Testing the correlations of five spins 3/2

Let Cᵢⱼ = 4⟨Sᵢ·Sⱼ⟩, with ħ = 1. Does any state have these values?
  (a) C₁₂ = 1.5, C₁₃ = −0.5, C₁₄ = −4.5, C₁₅ = −6.5, C₂₃ = −3.8, C₂₄ = −6.5, C₂₅ = 0.3, C₃₄ = −8.5, C₃₅ = −9.3, C₄₅ = −1
  (b) C₁₂ = −8, C₁₃ = −12.5, C₁₄ = −1, C₁₅ = −1.5, C₂₃ = −1.5, C₂₄ = −1.5, C₂₅ = −8.5, C₃₄ = −5.1, C₃₅ = 3.1, C₄₅ = −5.1
  (c) C₁₂ = −4.3, C₁₃ = −9.7, C₁₄ = −2.2, C₁₅ = −4.2, C₂₃ = −2.2, C₂₄ = −11.7, C₂₅ = −1.2, C₃₄ = 0, C₃₅ = −0.5, C₄₅ = 1.9
  (d) C₁₂ = −7.8, C₁₃ = −6.3, C₁₄ = 3.3, C₁₅ = 6.3, C₂₃ = 3.3, C₂₄ = −6.3, C₂₅ = −6.3, C₃₄ = −7.8, C₃₅ = −6.3, C₄₅ = 6.3

(a) Each lies in a pair's range, [−15, 9]. The total spin S of a group fixes Σ Sᵢ·Sⱼ over its pairs at [S(S+1) − Σ s(s+1)]/2, and two groups with largest spins a ≥ b have a scalar product of at least −b(a + 1). So sums of C have floors, which the tables test on each group of sites.

For three sites, the sum over all pairs is at least 4·(3/4 − 3·(15/4))/2, at S = 1/2. The sum from each site in turn to the rest, such as C₁₂ + C₁₃, is at least 4·(−3/2)·4.
sites | all pairs ≥ −21 | each site with the rest ≥ −24
1 2 3 | −2.8 | 1, −2.3, −4.3
1 2 4 | −9.5 | −3, −5, −11
1 2 5 | −4.7 | −5, 1.8, −6.2
1 3 4 | −13.5 | −5, −9, −13
1 3 5 | −16.3 | −7, −9.8, −15.8
1 4 5 | −12 | −11, −5.5, −7.5
2 3 4 | −18.8 | −10.3, −12.3, −15
2 3 5 | −12.8 | −3.5, −13.1, −9
2 4 5 | −7.2 | −6.2, −7.5, −0.7
3 4 5 | −18.8 | −17.8, −9.5, −10.3

For four sites, the sum over all pairs is at least 4·(0 − 4·(15/4))/2, at S = 0. The sum from each site in turn to the rest, such as C₁₂ + C₁₃ + C₁₄, is at least 4·(−3/2)·(11/2). The three ways of splitting them into two pairs give sums such as C₁₃ + C₁₄ + C₂₃ + C₂₄, of at least 4·(−3)·4.
sites | all pairs ≥ −30 | each site with the rest ≥ −33 | two against two ≥ −48
1 2 3 4 | −22.3 | −3.5, −8.8, −12.8, −19.5 | −15.3, −15.3, −14
1 2 3 5 | −18.3 | −5.5, −2, −13.6, −15.5 | −10.5, −18.1, −8
1 2 4 5 | −16.7 | −9.5, −4.7, −12, −7.2 | −17.2, −12.5, −3.7
1 3 4 5 | −30.3 | −11.5, −18.3, −14, −16.8 | −28.8, −16.5, −15.3
2 3 4 5 | −28.8 | −10, −21.6, −16, −10 | −24, −13, −20.6

So no state has them: C₁₃ + C₁₄ + C₁₅ + C₃₄ + C₃₅ + C₄₅ = −0.5 − 4.5 − 6.5 − 8.5 − 9.3 − 1 = −30.3 is 1.0% beyond its floor.

(b) Each lies in a pair's range, [−15, 9].

sites | all pairs ≥ −21 | each site with the rest ≥ −24
1 2 3 | −22 | −20.5, −9.5, −14
1 2 4 | −10.5 | −9, −9.5, −2.5
1 2 5 | −18 | −9.5, −16.5, −10
1 3 4 | −18.6 | −13.5, −17.6, −6.1
1 3 5 | −10.9 | −14, −9.4, 1.6
1 4 5 | −7.6 | −2.5, −6.1, −6.6
2 3 4 | −8.1 | −3, −6.6, −6.6
2 3 5 | −6.9 | −10, 1.6, −5.4
2 4 5 | −15.1 | −10, −6.6, −13.6
3 4 5 | −7.1 | −2, −10.2, −2

So no state has them: C₁₂ + C₁₃ + C₂₃ = −8 − 12.5 − 1.5 = −22 is 4.8% beyond its floor.

(c) Each lies in a pair's range, [−15, 9].

sites | all pairs ≥ −21 | each site with the rest ≥ −24
1 2 3 | −16.2 | −14, −6.5, −11.9
1 2 4 | −18.2 | −6.5, −16, −13.9
1 2 5 | −9.7 | −8.5, −5.5, −5.4
1 3 4 | −11.9 | −11.9, −9.7, −2.2
1 3 5 | −14.4 | −13.9, −10.2, −4.7
1 4 5 | −4.5 | −6.4, −0.3, −2.3
2 3 4 | −13.9 | −13.9, −2.2, −11.7
2 3 5 | −3.9 | −3.4, −2.7, −1.7
2 4 5 | −11 | −12.9, −9.8, 0.7
3 4 5 | 1.4 | −0.5, 1.9, 1.4

For four sites, the sum over all pairs is at least 4·(0 − 4·(15/4))/2, at S = 0. The sum from each site in turn to the rest, such as C₁₂ + C₁₃ + C₁₄, is at least 4·(−3/2)·(11/2). The three ways of splitting them into two pairs give sums such as C₁₃ + C₁₄ + C₂₃ + C₂₄, of at least 4·(−3)·4.
sites | all pairs ≥ −30 | each site with the rest ≥ −33 | two against two ≥ −48
1 2 3 4 | −30.1 | −16.2, −18.2, −11.9, −13.9 | −25.8, −8.7, −25.7
1 2 3 5 | −22.1 | −18.2, −7.7, −12.4, −5.9 | −17.3, −11.2, −15.7
1 2 4 5 | −21.7 | −10.7, −17.2, −12, −3.5 | −19.3, −18.3, −5.8
1 3 4 5 | −14.7 | −16.1, −10.2, −0.3, −2.8 | −6.9, −12, −10.5
2 3 4 5 | −13.7 | −15.1, −2.7, −9.8, 0.2 | −13.4, −1.5, −12.5

So no state has them: C₁₂ + C₁₃ + C₁₄ + C₂₃ + C₂₄ + C₃₄ = −4.3 − 9.7 − 2.2 − 2.2 − 11.7 = −30.1 is 0.33% beyond its floor.

(d) Each lies in a pair's range, [−15, 9].

sites | all pairs ≥ −21 | each site with the rest ≥ −24
1 2 3 | −10.8 | −14.1, −4.5, −3
1 2 4 | −10.8 | −4.5, −14.1, −3
1 2 5 | −7.8 | −1.5, −14.1, 0
1 3 4 | −10.8 | −3, −14.1, −4.5
1 3 5 | −6.3 | 0, −12.6, 0
1 4 5 | 15.9 | 9.6, 9.6, 12.6
2 3 4 | −10.8 | −3, −4.5, −14.1
2 3 5 | −9.3 | −3, −3, −12.6
2 4 5 | −6.3 | −12.6, 0, 0
3 4 5 | −7.8 | −14.1, −1.5, 0

sites | all pairs ≥ −30 | each site with the rest ≥ −33 | two against two ≥ −48
1 2 3 4 | −21.6 | −10.8, −10.8, −10.8, −10.8 | −6, −9, −28.2
1 2 3 5 | −17.1 | −7.8, −10.8, −9.3, −6.3 | −3, −4.5, −26.7
1 2 4 5 | −4.5 | 1.8, −20.4, 3.3, 6.3 | −3, −1.5, −4.5
1 3 4 5 | −4.5 | 3.3, −20.4, 1.8, 6.3 | −4.5, −1.5, −3
2 3 4 5 | −17.1 | −9.3, −10.8, −7.8, −6.3 | −26.7, −4.5, −3

For five sites, the sum over all pairs is at least 4·(3/4 − 5·(15/4))/2, at S = 1/2. The sum from each site in turn to the rest, such as C₁₂ + C₁₃ + C₁₄ + C₁₅, is at least 4·(−3/2)·7.
sites | all pairs ≥ −36 | each site with the rest ≥ −42
1 2 3 4 5 | −21.6 | −4.5, −17.1, −17.1, −4.5, 0

All pass, which alone proves nothing. They belong to the mixture of 70% ↑₁↓₂↓₃↑₄↑₅, 20% (1,4)(2,3)↑₅ and 10% (1,2)(3,4)↑₅, where (i,j) is a singlet and an arrow a fully polarized spin.